Where Temple's bound loses for ¹Σ⁺, ³Σ⁺ and ³Π in BLiH⁷⁺ (line, R = 1.5 bohr)

Two electrons move in the continuum around fixed nuclei: B, Li and H lie on a line in that order, with spacing R, where R = 1.5. In atomic units Ĥ = h₁ + h₂ + 1/r₁₂, with h = −∇²/2 − 5/r_B − 3/r_Li − 1/r_H. Energies omit the nuclear repulsion, 3/1.5 + 15/1.5 + 5/3 ≈ 13.667. The point group is C∞v, of whose rotations about the z axis only multiples of 45° are used to sort the states. In each of the sectors ¹Σ⁺ (totally symmetric), ³Σ⁺ and ³Π (transforming like x), the levels are E₀ ≤ E₁ ≤ …, with each multiplet counted once. How is a trial function's residual spread over kinetic energy, and what does weighting it gain?

Bounds are rounded outwards (lower ones and ρ down, upper ones up), and gaps and percentages come from the printed numbers. Gaps, w and w·m are rounded up, and shares of ‖r‖² down.

Certified lower bounds on the levels of h include −14.846 (1σ), −8.578 (2σ), −5.522 (3σ), −5.413 (1π), −4.847 (4σ), −4.044 (2π) and −2.899 (3π). Their sums bound the levels of Ĥ, as the repulsion is positive. Bazley's projection, 1/r₁₂ ≥ (Q r₁₂ Q)⁻¹ with Q spanned by the pairs of 31 orbitals, restores part of it:

sector | some low configurations without repulsion | Bazley's E₀ ≥ | Bazley's E₁ ≥
¹Σ⁺ | (1σ)² −29.692, 1σ 2σ −23.424, 1σ 3σ −20.368 | −27.022 | −22.694
³Σ⁺ | 1σ 2σ −23.424, 1σ 3σ −20.368, 1σ 4σ −19.693 | −22.712 | −19.381
³Π | 1σ 1π −20.259, 1σ 2π −18.890, 1σ 3π −17.745 | −19.247 | −18.192

For a normalized ψ of K symmetrized correlated Gaussians, λ = ⟨Ĥ⟩ is an upper bound and r = (Ĥ − λ)ψ is the residual. If λ < ρ ≤ E₁, then (Ĥ − E₀)(Ĥ − ρ) ≥ 0, which gives Temple's E₀ ≥ λ − ‖r‖²/(ρ − λ). Even with half its kinetic energy, h is certified to stay above −32. So with T the electrons' kinetic energy and any s > 0, Ĥ + c ≥ (T + s)/2 for c = 64 + s/2. Dividing the product by Ĥ + c discounts the residual's short wavelengths, and gives the weighted bound E₀ ≥ λ − μ(ρ + c)/(ρ − λ) for a certified μ ≥ 2⟨r|(T + s)⁻¹|r⟩. Both norms are rounded up far enough to cover the rounding of λ.

Both norms come from m(t) = ⟨r|exp(−tT)|r⟩, in which kinetic energies above about 1/t are damped: ‖r‖² = m(0), and μ must be at least 2∫exp(−st)m(t)dt over t > 0. That integrand is convex, so trapezoids overestimate it, and any μ ≥ Σ w·m will do. The weight w is exp(−st) times the lengths of the intervals beside t, with 2/s for the unbounded one. Each sector's first table has m for several bases, and that sum for the largest, all rounded up. Its second compares some smaller bases' gaps with their error, estimated by the height δ of their λ above the best one.

¹Σ⁺ has ρ = −22.694, s = 20 and c = 74:

t | m, K = 8 | m, K = 32 | m, K = 128 | w | w·m
0 | 98.3 | 19.4 | 3.06 | 5.00×10⁻⁸ | 1.53×10⁻⁷
5×10⁻⁸ | not computed | not computed | 0.699 | 2.00×10⁻⁷ | 1.40×10⁻⁷
2×10⁻⁷ | not computed | not computed | 0.159 | 9.50×10⁻⁷ | 1.52×10⁻⁷
1×10⁻⁶ | not computed | not computed | 0.0265 | 4.80×10⁻⁶ | 1.28×10⁻⁷
5×10⁻⁶ | not computed | 2.27 | 0.00788 | 1.90×10⁻⁵ | 1.50×10⁻⁷
2×10⁻⁵ | 44.8 | 0.708 | 0.00265 | 9.50×10⁻⁵ | 2.52×10⁻⁷
0.0001 | 15.6 | 0.182 | 0.000747 | 0.000480 | 3.59×10⁻⁷
0.0005 | 3.32 | 0.0519 | 0.000206 | 0.00189 | 3.90×10⁻⁷
0.002 | 0.896 | 0.0163 | 5.89×10⁻⁵ | 0.00913 | 5.38×10⁻⁷
0.01 | 0.147 | 0.00357 | 1.05×10⁻⁵ | 0.0393 | 4.13×10⁻⁷
0.05 | 0.0295 | 0.000534 | 1.10×10⁻⁶ | 0.0516 | 5.68×10⁻⁸

The sum is at most 2.74×10⁻⁶. With μ = 2.74×10⁻⁶ and λ = −26.7231867 the gap is 2.74×10⁻⁶·51.306/4.0291867 ≤ 0.0000349, against Temple's 3.06/4.0291867 ≤ 0.760. So E₀ ∈ [−26.7232216, −26.7231867].

K | λ | δ | ‖r‖² | μ | Temple gap/δ | weighted gap/δ
2 | −26.189 | 0.534 | 299 | 1.10 | 160 | 30
4 | −26.584 | 0.139 | 207 | 0.296 | 383 | 28
8 | −26.705 | 0.0182 | 98.3 | 0.0356 | 1347 | 25
16 | −26.7201 | 0.00309 | 45.6 | 0.00636 | 3665 | 26
32 | −26.72289 | 0.000297 | 19.4 | 0.000710 | 16213 | 30

³Σ⁺ has ρ = −19.381, s = 20 and c = 74:

t | m, K = 16 | m, K = 64 | m, K = 256 | w | w·m
0 | 45.1 | 8.36 | 1.99 | 2.00×10⁻⁷ | 3.98×10⁻⁷
2×10⁻⁷ | not computed | not computed | 0.125 | 1.00×10⁻⁶ | 1.25×10⁻⁷
1×10⁻⁶ | not computed | 2.21 | 0.0176 | 4.80×10⁻⁶ | 8.45×10⁻⁸
5×10⁻⁶ | not computed | 0.727 | 0.00435 | 1.90×10⁻⁵ | 8.27×10⁻⁸
2×10⁻⁵ | 15.8 | 0.239 | 0.00184 | 9.50×10⁻⁵ | 1.75×10⁻⁷
0.0001 | 5.74 | 0.0664 | 0.000789 | 0.000480 | 3.79×10⁻⁷
0.0005 | 1.62 | 0.0187 | 0.000313 | 0.00189 | 5.92×10⁻⁷
0.002 | 0.491 | 0.00577 | 0.000102 | 0.00913 | 9.32×10⁻⁷
0.01 | 0.121 | 0.00141 | 1.62×10⁻⁵ | 0.0393 | 6.37×10⁻⁷
0.05 | 0.0196 | 0.000242 | 1.54×10⁻⁶ | 0.0516 | 7.95×10⁻⁸

The sum is at most 3.49×10⁻⁶. With μ = 3.49×10⁻⁶ and λ = −22.7006507 the gap is 3.49×10⁻⁶·54.619/3.3196507 ≤ 0.0000575, against Temple's 1.99/3.3196507 ≤ 0.600. So E₀ ∈ [−22.7007082, −22.7006507].

K | λ | δ | ‖r‖² | μ | Temple gap/δ | weighted gap/δ
2 | −21.663 | 1.04 | 202 | 1.33 | 85 | 31
4 | −22.422 | 0.279 | 151 | 0.438 | 178 | 28
8 | −22.634 | 0.0667 | 96.8 | 0.108 | 446 | 27
16 | −22.690 | 0.0107 | 45.1 | 0.0185 | 1274 | 29
32 | −22.6993 | 0.00135 | 18.6 | 0.00293 | 4152 | 36

³Π has ρ = −18.192, s = 20 and c = 74 (its Gaussians also reach ³Φ, which Bazley's bound puts above −17.106):

t | m, K = 16 | m, K = 64 | m, K = 256 | w | w·m
0 | 43.3 | 8.15 | 2.89 | 1.00×10⁻⁶ | 2.89×10⁻⁶
1×10⁻⁶ | not computed | not computed | 0.135 | 5.00×10⁻⁶ | 6.75×10⁻⁷
5×10⁻⁶ | not computed | 0.977 | 0.0374 | 1.90×10⁻⁵ | 7.11×10⁻⁷
2×10⁻⁵ | 15.5 | 0.416 | 0.0144 | 9.50×10⁻⁵ | 1.37×10⁻⁶
0.0001 | 4.87 | 0.109 | 0.00505 | 0.000480 | 2.43×10⁻⁶
0.0005 | 1.46 | 0.0299 | 0.00165 | 0.00189 | 3.12×10⁻⁶
0.002 | 0.439 | 0.0104 | 0.000569 | 0.00913 | 5.20×10⁻⁶
0.01 | 0.109 | 0.00257 | 0.000154 | 0.0393 | 6.06×10⁻⁶
0.05 | 0.0229 | 0.000450 | 2.69×10⁻⁵ | 0.0516 | 1.39×10⁻⁶

The sum is at most 2.39×10⁻⁵. With μ = 2.39×10⁻⁵ and λ = −19.22077 the gap is 2.39×10⁻⁵·55.808/1.02877 ≤ 0.00130, against Temple's 2.89/1.02877 ≤ 2.81. So E₀ ∈ [−19.22207, −19.22077].

K | λ | δ | ‖r‖² | μ | Temple gap/δ | weighted gap/δ
2 | −18.641 | 0.580 | 177 | 0.809 | 680 | 173
4 | −19.027 | 0.194 | 128 | 0.242 | 790 | 83
8 | −19.165 | 0.0558 | 79.3 | 0.0830 | 1461 | 85

At most 2.72 m(t) of ‖r‖² can lie at kinetic energies T < 1/t, so the rest lies higher. That share is shown for the largest basis, using a lower bound on its ‖r‖². The table also gives the factors by which the error and the two norms fall as K grows, and the enclosure's width relative to the ionization energy (the ion's ground energy, from a separate trial function, less this level's upper bound: −14.842 + 26.723 = 11.881 for ¹Σ⁺, −14.842 + 22.700 = 7.858 for ³Σ⁺, −14.842 + 19.220 = 4.378 for ³Π).

sector | share of ‖r‖² | K | δ falls by | μ by | ‖r‖² by | width | seconds for the largest basis
¹Σ⁺ | 1 − 2.72·0.159/3.05 ≥ 85% at T > 5000000 | 8 → 32 | 61 | 50 | 5.1 | 0.00029% | 7.5
³Σ⁺ | 1 − 2.72·0.125/1.98 ≥ 82% at T > 5000000 | 8 → 32 | 49 | 37 | 5.2 | 0.00073% | 26
³Π | 1 − 2.72·0.135/2.88 ≥ 87% at T > 1000000 | 2 → 8 | 10 | 9.7 | 2.2 | 0.030% | 39